The magnetization curve of the spin-2 XXZ chain

Each site n ∈ ℤ has a spin Sₙ of length 2 (ħ = 1), and

H = H₀ − h Sᶻ_total, with H₀ = Σₙ [SˣₙSˣₙ₊₁ + SʸₙSʸₙ₊₁ + 0.25 SᶻₙSᶻₙ₊₁].

Bound M, the ground state's Sᶻ per site, for h ≥ 0.

Bounds on energies, M and h are rounded outwards (lower ones down, upper ones up). Widths come from the printed bounds.

Let e(h) be the ground-state energy per site. At h = 3.2, the translates of

K = 0.5 (Sˣ₁Sˣ₂ + Sʸ₁Sʸ₂) + 0.5 (Sˣ₂Sˣ₃ + Sʸ₂Sʸ₃) + 0.125 Sᶻ₁Sᶻ₂ + 0.125 Sᶻ₂Sᶻ₃ − 0.8 Sᶻ₁ − 1.6 Sᶻ₂ − 0.8 Sᶻ₃

add up to H. The lowest sectors of K begin at −6.066 for total Sᶻ = 2 (15 states), −6.3275 for 3 (10), −6.320 for 4 (6) and −6.016 for 5 (3). So e(3.2) ≥ −6.328.

Below, L ≤ e comes in the same way from clusters of up to five spins, with optimized weights. These are separate certificates, which are not printed, and L(3.2) = −6.246 improves on the bound from K. A matrix-product state with ⟨H₀⟩ ≤ ε and magnetization m (both rounded safely) gives e ≤ U = ε − hm, rounded up. Reversing all spins shows that M ≥ 0 for h > 0. A ground state at h is a trial state at h′, so (h′ − h)M ≤ U(h) − L(h′), and the best h′ on each side gives the last column. A cluster certificate proves M = 2 for h > 5.001.

h | ε | m | U | L | proved M
0 | −4.3033 | 0 | −4.3033 | −4.379 | within ±0.24
0.4 | −4.2744 | 0.1444 | −4.3321 | −4.405 | 0 to 0.39
0.8 | −4.1872 | 0.2896 | −4.4188 | −4.489 | 0.04 to 0.53
1.2 | −4.0408 | 0.436 | −4.564 | −4.637 | 0.19 to 0.67
1.6 | −3.8335 | 0.584 | −4.7679 | −4.84 | 0.34 to 0.82
2 | −3.5638 | 0.7339 | −5.0316 | −5.097 | 0.49 to 0.97
2.4 | −3.2298 | 0.8856 | −5.3552 | −5.417 | 0.64 to 1.12
2.8 | −2.8297 | 1.0395 | −5.7403 | −5.803 | 0.80 to 1.26
3.2 | −2.3619 | 1.1954 | −6.1871 | −6.246 | 0.96 to 1.40
3.6 | −1.8229 | 1.3539 | −6.6969 | −6.746 | 1.12 to 1.53
4 | −1.2095 | 1.5153 | −7.2707 | −7.308 | 1.31 to 1.69
4.4 | −0.5122 | 1.6813 | −7.9099 | −7.943 | 1.50 to 1.83
4.8 | 0.3045 | 1.8586 | −8.6167 | −8.64001 | 1.68 to 1.96
5.2 | 1 | 2 | −9.4 | −9.4 | 2

The trial magnetization rises at every step of this grid until it saturates.

At h = 2.4, the rows 2 and 3.2 give (−5.097 + 5.3552)/0.4 ≤ M ≤ (−5.3552 + 6.246)/0.8. That interval depends on the cluster as follows.

cluster | L(2) | L(3.2) | M(2.4) | width, as a part of saturation | time
S₁S₂ | −5.50001 | −6.542 | 0 to 1.49 | 75% | 0.05 s
S₁S₂S₃ | −5.244 | −6.328 | 0.27 to 1.22 | 48% | 0.1 s
S₁…S₄ | −5.137 | −6.271 | 0.54 to 1.15 | 31% | 0.4 s
up to 5 spins | −5.097 | −6.246 | 0.64 to 1.12 | 24% | 1 s

The rounded table can't prove an exactly flat plateau, but it limits how wide one can be. A state of magnetization M has ⟨H₀⟩ ≥ L + hM for every row of the first table. To be a ground state it must lie at or below every trial energy, which is possible only between the fields listed here for chosen values of M.

M | ⟨H₀⟩ ≥ | lowest h | highest h
0 | −4.379 | 0 | (−4.1872 + 4.379)/0.2896 ≤ 0.67
1 | −3.003 | (−3.003 + 3.5638)/(1 − 0.7339) ≥ 2.10 | (−2.3619 + 3.003)/(1.1954 − 1) ≤ 3.29